Exact dimer ground states of a spin-½ chain with two dimers per cell

Each cell n ∈ ℤ has spins aₙ, bₙ, cₙ and dₙ of length ½ (ħ = 1), in that order. With Tₙ = aₙ + bₙ and Uₙ = cₙ + dₙ,

H = D + λV, D = Σₙ [0.5 Tₙ² + Uₙ²], V = Σₙ [cₙ·Tₙ + dₙ·Tₙ + dₙ·Uₙ₊₁ + bₙ₊₁·Uₙ].

Singlets on these dimers have energy 0. Bracket the range −λ₋ ≤ λ ≤ λ₊ in which no state is lower.

Bounds are rounded outwards (lower ones down, upper ones up). Percentages come from the printed bounds.

If C is a spin, or a sum of spins, outside a dimer of total spin T, and has length at most ℓ, then −r T²/2 ≤ C·T ≤ ℓ T²/2, with r = 1 for ℓ = ½ and ℓ + 1 otherwise, the triplet being the worst case. H ≥ 0 as long as each dimer's term in D pays for its terms in λV.

For λ > 0, the terms of V, grouped by dimer, obey (cₙ + dₙ)·Tₙ ≥ −2 Tₙ²/2 and (dₙ₋₁ + bₙ₊₁)·Uₙ ≥ −2 Uₙ²/2, so λ₊ ≥ 1/2. H is also the sum of the translates of

0.19 T₂² + 0.31 T₃² + 0.8 U₂² + 0.2 U₃² + λ[0.6 c₂·T₂ + 0.4 c₃·T₃ + 0.6 d₂·T₂ + 0.4 d₃·T₃ + 0.52 d₁·U₂ + 0.48 d₂·U₃ + b₃·U₂],

which on d₁…d₃ first turns negative at |λ| = 1.0622 for total spin ½, 1.0633 for 3/2, 1.4540 for 5/2 and 6.4906 for 7/2 (and no sooner for any other), so λ₊ ≥ 1.062.

Any state with ⟨λV⟩ < 0 wins once |λ| > ⟨D⟩/|⟨V⟩|. Trial states that gained little or nothing are left out. As a product state that repeats every cell, couple a₁ with c₁ to a singlet, so that ⟨a₁·c₁⟩ = −3/4; likewise b₁ with d₁. Per cell this has ⟨D⟩ = 9/4 and ⟨V⟩ = −3/2, so λ₊ ≤ 3/2. The best state of a finite run, with singlets elsewhere, gives λ₊ ≤ 1.2959 on a₁…b₂ (total spin 0), 1.1671 on c₁…b₃ (0) and 1.1573 on c₁…b₄ (0). Matrix-product states of bond dimension χ give λ₊ ≤ 1.7651/1.5301 ≤ 1.1536 (χ = 8) and 1.7793/1.5469 ≤ 1.1503 (χ = 16). Sharing each term among its copies in a cluster, equally or optimally, gives these lower bounds on λ₊:

best cluster tried of each length | equal shares | optimized | short of 1.1503 by | time
c₁…d₂ | 0.832 | 0.945 | 18% | 0.03 s
d₁…b₃ | 0.880 | 0.9999 | 13% | 0.03 s
c₁…b₃ | 0.644 | 1.032 | 10% | 0.05 s
d₁…d₃ | 0.877 | 1.062 | 7.7% | 0.1 s
c₁…d₃ | 0.902 | 1.085 | 5.7% | 0.2 s
b₁…d₃ | 0.902 | 1.085 | 5.7% | 0.7 s
c₁…b₄ | 0.829 | 1.097 | 4.6% | 4 s

So 1.097 ≤ λ₊ ≤ 1.1503. The lower bound comes from the row c₁…b₄, and the upper from the state with χ = 16, by separate certificates that are not printed.

For λ < 0, the terms of −V, grouped by dimer, obey −(cₙ + dₙ)·Tₙ ≥ −Tₙ²/2 and −(dₙ₋₁ + bₙ₊₁)·Uₙ ≥ −Uₙ²/2, so λ₋ ≥ 1. H is also the sum of the translates of

0.5 T₂² + 0.25 U₁² + 0.75 U₂² + λ[c₂·T₂ + d₂·T₂ + d₁·U₂ + b₂·U₁],

which on c₁…d₂ first turns negative at |λ| = 1.5000 for total spin 1, 1.6687 for 2 and 1.5000 for 3 (and no sooner for any other), so λ₋ ≥ 1.5.

As a product state that repeats every cell, point a₁, b₁, c₁, d₁ up. Per cell this has ⟨D⟩ = 3 and ⟨V⟩ = 2, so λ₋ ≤ 3/2. So λ₋ = 3/2 exactly.